A one-dimensional mixture of four Bose gases with contact repulsion

Spinless particles fill an infinite line, with ħ = 1, total density 1 and pair potentials λc δ(x − x′). We bound the ground-state energy per particle, E, at λ = 0.02, 0.2, 1 and 2.

Species | Density | Mass | c with A | c with B | c with C | c with D
A (boson) | 0.2 | 1 | 6 | 5 | 0 | 0
B (boson) | 0.1 | 1 | 5 | 6 | 4 | 1
C (boson) | 0.3 | 2 | 0 | 4 | 4 | 2
D (boson) | 0.4 | 2 | 0 | 1 | 2 | 2

Bounds on E and e(γ) are rounded outwards (lower ones down, upper ones up). Gaps come from the printed numbers.

A Lieb–Liniger gas of density n, inverse mass μ and coupling g has the energy density μn³e(γ)/2, with γ = g/(μn). Here e rises from γ at weak coupling to π²/3, and is enclosed from its integral equation, at the unrounded γ. The lowest state of any symmetry is bosonic, so this is a lower bound for any set of species that share μ and g. Split H into such pieces, where the μ's of those that hold a species add to at most its 1/mass, and the g's of those that hold a pair to at most its λc. The pieces' energies add to a lower bound.

λ | Piece | n | μ | g | γ | e(γ) ≥ | Energy
0.02 | BCD | 0.8 | 0.18 | 0.02 | 0.139 | 0.11816 | 0.005445
0.02 | AB | 0.3 | 0.61 | 0.06 | 0.328 | 0.25510 | 0.002101
0.02 | BC | 0.4 | 0.165 | 0.04 | 0.606 | 0.42931 | 0.002267
0.02 | CD | 0.7 | 0.155 | 0.02 | 0.184 | 0.15293 | 0.004065
0.02 | A | 0.2 | 0.39 | 0.06 | 0.769 | 0.52064 | 0.000812
So E ≥ 0.01469. Unused coupling: AB 0.04, BC 0.02.
0.2 | BCD | 0.8 | 0.23 | 0.2 | 1.09 | 0.68098 | 0.04010
0.2 | AB | 0.3 | 0.71 | 0.8 | 3.76 | 1.5327 | 0.01469
0.2 | BC | 0.4 | 0.06 | 0.2 | 8.33 | 2.1773 | 0.00418
0.2 | CD | 0.7 | 0.199 | 0.2 | 1.44 | 0.83579 | 0.02852
0.2 | A | 0.2 | 0.29 | 0.4 | 6.90 | 2.0305 | 0.00236
0.2 | C | 0.3 | 0.011 | 0.2 | 60.6 | 3.0832 | 0.00046
So E ≥ 0.0903. Unused coupling: AB 0.2, BC 0.4.
1 | BCD | 0.8 | 0.27 | 1 | 4.63 | 1.705 | 0.1178
1 | AB | 0.3 | 0.729 | 5 | 22.9 | 2.785 | 0.0274
1 | CD | 0.7 | 0.229 | 1 | 6.24 | 1.950 | 0.0766
1 | A | 0.2 | 0.271 | 1 | 18.5 | 2.684 | 0.0029
1 | C | 0.3 | 0.001 | 2 | 6670 | 3.287 | 0.00004
So E ≥ 0.224. Unused coupling: BC 3.
2 | BCD | 0.8 | 0.3 | 2 | 8.33 | 2.177 | 0.1672
2 | AB | 0.3 | 0.7 | 10 | 47.6 | 3.030 | 0.0286
2 | CD | 0.7 | 0.2 | 2 | 14.3 | 2.543 | 0.0872
2 | A | 0.2 | 0.3 | 2 | 33.3 | 2.929 | 0.0035
So E ≥ 0.286. Unused coupling: BC 6, CC 4.

From above, a group of species shares one Lieb–Liniger wavefunction, with μ averaged over its particles and g over its pairs. Groups that overlap are independent, and add the mean field λc n n′ for each two of their species. Separate domains divide the line; n is then the density inside one, and its energy is weighted by its share.

λ | Group | Domain (share) | n | μ | g | γ | e(γ) ≤ | Energy
0.02 | AB | 1 (1) | 0.3 | 1 | 1/9 | 0.370 | 0.28355 | 0.003828
0.02 | CD | 1 (1) | 0.7 | 0.5 | 58/1225 | 0.135 | 0.11535 | 0.009891
Mean field adds 0.003200, so E ≤ 0.01692.
0.2 | A | 1 (0.83) | 20/83 | 1 | 1.2 | 4.98 | 1.766 | 0.01025
0.2 | CD | 1 (0.83) | 70/83 | 0.5 | 116/245 | 1.12 | 0.6980 | 0.08688
0.2 | B | 2 (0.17) | 10/17 | 1 | 1.2 | 2.04 | 1.065 | 0.01843
So E ≤ 0.1156.
1 | A | 1 (0.84) | 5/21 | 1 | 6 | 25.2 | 2.827 | 0.0160
1 | CD | 1 (0.84) | 5/6 | 0.5 | 116/49 | 5.68 | 1.875 | 0.2279
1 | B | 2 (0.16) | 0.625 | 1 | 6 | 9.60 | 2.282 | 0.0446
So E ≤ 0.289.
2 | A | 1 (0.84) | 5/21 | 1 | 12 | 50.4 | 3.045 | 0.0173
2 | CD | 1 (0.84) | 5/6 | 0.5 | 232/49 | 11.4 | 2.399 | 0.2915
2 | B | 2 (0.16) | 0.625 | 1 | 12 | 19.2 | 2.705 | 0.0528
So E ≤ 0.362.

Method | λ = 0.02 | λ = 0.2 | λ = 1 | λ = 2
E ≥, pieces of one species (0.04 s per λ) | 0.00731 | 0.0379 | 0.069 | 0.078
E ≥, pieces of up to two species (0.09 s) | 0.01376 | 0.0824 | 0.196 | 0.245
E ≥, pieces of up to three species (0.09 s) | 0.01469 | 0.0903 | 0.224 | 0.286
E ≥, pieces of up to four species (0.09 s) | 0.01469 | 0.0903 | 0.224 | 0.286
E ≤, all independent | 0.01732 | 0.1380 | 0.570 | 1.079
E ≤, one group | 0.01781 | 0.1402 | 0.444 | 0.628
E ≤, all apart | 0.03100 | 0.2191 | 0.577 | 0.741
E ≤, best grouping | 0.01692 | 0.1156 | 0.289 | 0.362
best gap/upper bound | 13% | 22% | 22% | 21%